Boundary terms in a cluster bound for the periodic Anderson model on the anisotropic triangular lattice at n = 2

Spin-½ electrons move on an infinite two-dimensional lattice. Each site i also has a second orbital, labelled i′. The bond vectors, in the lattice basis, are of two types:
  α (sides): (1,0), (0,1), with t = 1
  β (one diagonal): (1,1), with t = 0.3
Each site has six bonds.

  H = −Σ_bonds t T_ij + Σ_sites [U₂ d_i′ − v T_ii′],

with T_ij = Σ_σ (c†_iσ c_jσ + h.c.), n_i = n_i↑ + n_i↓ and d_i = n_i↑ n_i↓. Here U₂ = 2 and v = 2. There are n = 2 electrons per site, and e is the ground-state energy per site.

Take the cluster 00 01 11, with sites numbered 1 to 3 in that order. Sites are named by position, so 10 is the site at (1,0). Which equalities between the means of equivalent operators raise its lower bound on e most, starting from equal weights?

Bounds are rounded outwards (lower ones down, upper ones up). Gaps and percentages come from the printed numbers.

Averaging a ground state over the lattice's symmetries keeps its energy and gives equivalent terms equal means. So if a cluster operator h has the same total coefficient, for each type of term, as one cell of H − μ Σ (n_i + n_i′), then e − 2μ = ⟨h⟩, which is at least the lowest level λ of h over all sectors of particle number and Sᶻ. Each bound has its own best μ, and a cluster's means refer to a mixture of the lowest states of h with the right density. The cluster has the bonds α 12 23, β 13. Equal weights give
  h = −(2/3)(T_11′ + T_22′ + T_33′) − (T_12 + T_23) − 0.3 T_13 + (2/3)(d_1′ + d_2′ + d_3′) − μ[(1/3)(n_1 + n_1′ + n_2 + n_2′ + n_3 + n_3′)],
and e ≥ −4.8395 at μ ≈ 0.00. The largest sector has 400 states. Some of the means that should agree are (uncertified)
  T_11′ 1.646, T_22′ 1.348;
  n_1 1.090, n_2 1.036;
  n_1′ 0.920, n_2′ 0.945.

Upper bounds come from trial states. Uncorrelated sites, filled at random so as to minimize just the on-site terms, have energy about −3.6272. A Hartree–Fock state with no appreciable local spins and about equal densities on all sites gives e ≤ −4.0328. Separate strips holding 11/15 of the bonds, in matrix-product states of bond dimension 120, give e ≤ −3.9790. A gap is the distance from a lower bound to −4.0328, relative to the energy −3.6272 + 4.0328 = 0.4056 gained over the uncorrelated sites.

If operators F and G are equivalent in the lattice, a multiple of F − G may be added to h, and the best one forces ⟨F⟩ = ⟨G⟩. Below, operators are averaged over the permutations generated by (1 3). We write S_i for the spin at i, X_ij = Σ_σ (c†_iσ c_jσ + h.c.) n_i,−σ, Y_ij = Σ_σ (c†_iσ c_jσ + h.c.)(n_i,−σ − n_j,−σ)², S_ij = ½ c†_i σ c_j + h.c. (σ being the Pauli matrices) and R_kij = c†_k↑ c†_k↓ (c_i↓ c_j↑ + c_j↓ c_i↑) + h.c. For the five types of operator whose means disagree most, among simple ones on up to three orbitals, imposing just the most violated relation gives
  Y_11′ − Y_22′, with mean 0.407: e ≥ −4.6960;
  n_2′ T_11′ − n_1′ T_22′, with mean 0.323: e ≥ −4.8224;
  T_11′ − T_22′, with mean 0.298: e ≥ −4.7109;
  n_2 T_11′ − n_1 T_22′, with mean 0.246: e ≥ −4.8257;
  X_11′ − X_22′, with mean 0.200: e ≥ −4.8013.
Each step below makes such trials and keeps the best, reoptimizing all coefficients. An arrow is a translation, and ~ another symmetry.
step | F | G | their sites | ⟨F⟩, ⟨G⟩ before | both after | lower bound | its rise as a share of the starting gap
1 | Y_11′ | Y_22′ | 00 → 01 | 1.410, 1.003 | 1.317 | −4.6960 | 18%
2 | n_2′ | n_1′ | 01 → 00 | 1.081, 0.854 | 0.955 | −4.6734 | 2.8%
3 | n_1 S_2·S_2′ | n_2 S_1·S_1′ | 00 01 ~ 01 00 | −0.281, −0.348 | −0.308 | −4.6614 | 1.5%
4 | T_11′ | T_22′ | 00 → 01 | 1.615, 1.578 | 1.610 | −4.6502 | 1.4%
5 | R_21′2′ | R_11′2′ | 01 00 ~ 00 01 | −0.092, −0.129 | −0.107 | −4.6475 | 0.3%
6 | d_2′ T_11′ | d_1′ T_22′ | 01 00 ~ 00 01 | 0.284, 0.263 | 0.277 | −4.6445 | 0.4%
7 | n_2′ T_1′2 | n_1′ T_12′ | 01 00 ~ 00 01 | 0.027, 0.006 | 0.019 | −4.6438 | 0.1%
8 | n_1′ d_2′ | n_2′ d_1′ | 00 01 ~ 01 00 | 0.153, 0.144 | 0.150 | −4.6426 | 0.1%
9 | S_1′·S_12 | S_2′·S_12 | 00 01 ~ 01 00 | 0.090, 0.081 | 0.084 | −4.6419 | 0.1%
10 | T_1′2 | T_12′ | 00 01 ~ 00 01 | −0.238, −0.243 | −0.240 | −4.6418 | 0.01%
11 | X_12′ | X_21′ | 00 01 ~ 01 00 | −0.092, −0.096 | −0.096 | −4.6416 | 0.02%

At step 4 the largest mismatch, 0.080 between n_2 T_11′ and n_1 T_22′, would have gained 0.0039, against 0.0112 for the one kept. Steps 1, 3, 5, 6, 7, 8, 9, 10 and 11 bring in operators that h did not contain. Rounded to three decimals, the final certificate, at μ = 0.29, adds to h
  −0.028(Y_11′ − Y_22′) + 0.006(n_2′ − n_1′) + 0.191(n_1 S_2·S_2′ − n_2 S_1·S_1′) + 0.959(T_11′ − T_22′) + 0.145(R_21′2′ − R_11′2′) + 0.265(d_2′ T_11′ − d_1′ T_22′) + 0.001(n_2′ T_1′2 − n_1′ T_12′) + 0.256(n_1′ d_2′ − n_2′ d_1′) + 0.189(S_1′·S_12 − S_2′·S_12) + 0.127(T_1′2 − T_12′) + 0.065(X_12′ − X_21′).
With 0, 1, 2, … electrons the lowest levels are about 0.00, −2.37, −4.63, −4.91, −5.13, −5.216, −5.222, −5.08, −4.86, −4.56, −4.23, −1.74, 0.84. The proved minimum gives e ≥ −5.2216 + 0.29 × 2 = −4.6416.

Optimizing the weights of H's terms imposes 4 relations and gives −4.6452. Whole families (on any orbitals, primed or not), with P_ij = c†_i↑ c†_i↓ c_j↓ c_j↑ + h.c., add to that:
family | more relations | lower bound | share of that gap closed
+ X_ij | 6 | −4.6416 | 0.6%
+ d_k T_ij | 6 | −4.6423 | 0.5%
+ n_k S_i·S_j | 6 | −4.6424 | 0.5%
+ d_k S_i·S_j | 6 | −4.6426 | 0.4%
+ S_k·S_ij | 6 | −4.6430 | 0.4%
+ R_kij | 6 | −4.6430 | 0.4%
+ n_i d_j | 6 | −4.6432 | 0.3%
+ n_k T_ij | 6 | −4.6432 | 0.3%
+ S_i·S_j | 2 | −4.6435 | 0.3%
+ P_ij | 2 | −4.6440 | 0.2%
+ n_i n_j | 2 | −4.6442 | 0.2%
+ n_k n_i n_j | 2 | −4.6443 | 0.1%
+ d_i d_j | 2 | −4.6445 | 0.1%
+ the families on up to two orbitals together | 24 | −4.6412 | 0.7%
+ the families on up to three orbitals together | 62 | −4.6412 | 0.7%
The first eight families' largest mismatches at the optimized weights are X_1′2′ −0.327 against X_2′1′ −0.357; d_2′ T_1′2 0.077 against d_1′ T_12′ 0.060; n_1 S_2·S_2′ −0.308 against n_2 S_1·S_1′ −0.321; d_1 S_2·S_2′ −0.077 against d_2 S_1·S_1′ −0.083; S_1′·S_12′ 0.282 against S_2′·S_1′2 0.272; R_2′11′ 0.040 against R_1′22′ 0.021; n_1 d_1′ 0.062 against n_2 d_2′ 0.054; n_2′ T_11′ 1.504 against n_1′ T_22′ 1.491.
The families d_i, T_ij and Y_ij, with four relations in all, gain next to nothing alone and have no row. The last row took 0.5 s from a warm start, and the eleven chosen relations reach 99.8% of its gain over their starting point.

The gap 0.6084 of the best bound splits among the terms of H by the difference of their uncertified means:
term | coefficient per site | mean in the bound | in the best trial state | part of the gap
d_i′ | 2 | 0.1810 | 0.1809 | −0.0002
T_ii′ | −2 | 1.6192 | 1.8021 | −0.366
T_ij on α bonds | −2 | 0.7673 | 0.3836 | 0.767
T_ij on β bonds | −0.3 | 0.7673 | 0.0773 | 0.207

Result: −4.6412 ≤ e ≤ −4.0328, a gap of 150%. The lower bound comes from adding the families on up to two orbitals together, by a separate certificate that is not shown.